Exactly solvable pieces for the SU(3) Heisenberg model on a bond-depleted body-centred cubic lattice, J = (1, 1, 1/2)

SU(3) spins, each with three colours, sit on an infinite body-centred cubic lattice with 1/4 of its bonds removed. Its 3D cell has four sites (A, B1, B2, C), and B1(−1,0,0) is B1 shifted by (−1,0,0) cells. Each cell's twelve bonds form three symmetry classes:
class 1, J₁ = 1: A–B1(−1,0,0), A–B1(−1,1,0), A–B2(1,0,0), A–B2(1,0,−1) (making sheets)
class 2, J₂ = 1: A–B1, A–B1(0,1,0), A–B2, A–B2(0,0,−1) (making sheets)
class 3, J₃ = 1/2: B1–C, B1–C(0,0,−1), B2–C, B2–C(0,1,0) (making sheets)
H = Σ J Pᵢⱼ counts each bond once, and Pᵢⱼ swaps two sites' colours. Bound the ground-state energy per site, e.

Decimal bounds are rounded outwards (lower ones down, upper ones up). Gaps and percentages come from the printed numbers.

Let pₖ be the mean of ⟨P⟩ over class k. The classes have 1, 1 and 1 bonds per site, so e = p₁ + p₂ + (1/2)p₃. An operator inequality on a small piece, averaged over its symmetry copies, constrains p₁, p₂ and p₃ in any state. Minimizing e under such constraints gives a lower bound. A piece's sites are numbered as listed. The sum C of all swaps within a set equals Σ (column − row) over the boxes of its Young diagram, which has at most three rows, and subsets' diagrams combine by the Littlewood–Richardson rule. Diagrams are given by row lengths, in the order of the C terms.

Single bonds allow −1 ≤ p₁, p₂, p₃ ≤ 1, so e ≥ −5/2, with the optimum p = (−1, −1, −1).

Stars.
(a) On the six-arm star {B1, A, C, A(1,0,0), A(0,−1,0), C(0,0,−1), A(1,−1,0)}, P₁₂+P₁₃+P₁₄+P₁₅+P₁₆+P₁₇ = C(1…7) − C(2…7) has minimum −2, at [3,3,1] [3,3] (C = 1, 3), [4,2,1] [4,2] (C = 3, 5) and [5,1,1] [5,1] (C = 7, 9), and next −1. Its bonds 1–4, 1–7 (class 1), 1–2, 1–5 (class 2) and 1–3, 1–6 (class 3) give 2p₁ + 2p₂ + 2p₃ ≥ −2, which the last optimum's −6 violates.
(b) On the eight-arm star {A, B1, B2, B1(−1,0,0), B1(0,1,0), B2(1,0,0), B2(0,0,−1), B1(−1,1,0), B2(1,0,−1)}, P₁₂+P₁₃+P₁₄+P₁₅+P₁₆+P₁₇+P₁₈+P₁₉ = C(1…9) − C(2…9) has minimum −2, at [4,4,1] [4,4] (C = 6, 8), [5,3,1] [5,3] (C = 8, 10), [6,2,1] [6,2] (C = 12, 14) and others, and next −1. Its bonds 1–4, 1–6, 1–8, 1–9 (class 1) and 1–2, 1–3, 1–5, 1–7 (class 2) give 4p₁ + 4p₂ ≥ −2, which the last optimum's −8 violates.
By (a) and (b), e = (1/4)(2p₁ + 2p₂ + 2p₃) + (1/8)(4p₁ + 4p₂) ≥ −1/2 − 1/4 = −3/4, now at p = (−1/2, 0, −1/2).

Complete multipartite pieces.
(c) On the square {A, C, B1, B2} (opposite corners first), P₁₃+P₁₄+P₂₃+P₂₄ = C(1…4) − C(3,4) − C(1,2) has minimum −2, at [2,1,1] [2] [1,1] (C = −2, 1, −1) and [2,2] [2] [2] (C = 0, 1, 1), up to swapping like groups of sites, and next 0, for example at [2,1,1] [1,1] [1,1] (C = −2, −1, −1). Its bonds 1–3, 1–4 (class 2) and 2–3, 2–4 (class 3) give 2p₂ + 2p₃ ≥ −2, which the last optimum's −1 satisfies.
They gain nothing, as p = (−1/2, 0, −1/2) still satisfies both inequalities kept for these pieces. The other is 2p₁ + 2p₂ ≥ −2, from equal weights on the square {A, A(1,0,0), B1, B1(0,1,0)} (opposite corners first).

Trial states give upper bounds.
A group of n sites, antisymmetrized in n colours, has P = −1 inside. Between groups of n and m sites with s colours in common, ⟨P⟩ = s/(nm).
Colour {A, B2, B2(1,0,−1)} with 1,2,3, {B1, C, A(0,−1,0)} with 1,2,3, {B1(0,0,1), A(0,−1,1), B2(1,−1,0)} with 1,2,3 and {C(0,0,1), B1(0,0,2), C(0,0,2)} with 1,2,3, and repeat by (1,0,0), (0,2,−1) and (0,1,1). Then p₁ = (2 × (−1) + 10 × 1/3)/12 = 1/9, p₂ = (3 × (−1) + 9 × 1/3)/12 = 0 and p₃ = (3 × (−1) + 9 × 1/3)/12 = 0, so e ≤ 1/9 < 0.1112.
Random colours have e = 5/6, and the trial state gains 13/18 on that.

Each row keeps the pieces above it, except in the last column. Gaps run from the exact fractions above to the 1/9 of the trial state, relative to that gain.
pieces added | inequalities kept for these pieces (the strongest for each left side) | e ≥ | gap | e ≥ from these and single bonds
single bonds | 6 | −2.5000 | 362% | −2.5000
stars | 18 | −0.7500 | 119% | −0.7500
complete multipartite pieces | 2 | −0.7500 | 119% | −1.5000
The last column also rests on:
  for complete multipartite pieces, e = (1/2)p₁ + (1/4)(2p₂ + 2p₃) + (1/4)(2p₁ + 2p₂) ≥ −1/2 − 1/2 − 1/2 = −3/2
Of the inequalities kept in all rows together, 16 aren't printed above, as no bound in the table needs them.

So −0.7500 ≤ e ≤ 0.1112. The trial state leaves slack 20/9 in (a) and 22/9 in (b). Multiplied by 1/4 and 1/8, that is 65% and 35% of the gap of 31/36.

With unweighted pieces alone, the bound depends on the number of colours as follows:
colours | inequalities that decide | e ≥
2 | 2p₁ + 2p₂ + 2p₃ ≥ −1 (six-arm star); 4p₁ + 4p₂ ≥ −1 (eight-arm star) | −3/8
3 | 2p₁ + 2p₂ + 2p₃ ≥ −2 (six-arm star); 4p₁ + 4p₂ ≥ −2 (eight-arm star) | −3/4
4 | 2p₁ + 2p₂ + 2p₃ ≥ −3 (six-arm star); 4p₁ + 4p₂ ≥ −3 (eight-arm star) | −9/8
5 | 2p₁ + 2p₂ + 2p₃ ≥ −4 (six-arm star); 4p₁ + 4p₂ ≥ −4 (eight-arm star) | −3/2
6 | p₃ ≥ −1 (bond); 4p₁ + 4p₂ ≥ −5 (eight-arm star) | −7/4
8 | p₃ ≥ −1 (bond); 4p₁ + 4p₂ ≥ −7 (eight-arm star) | −9/4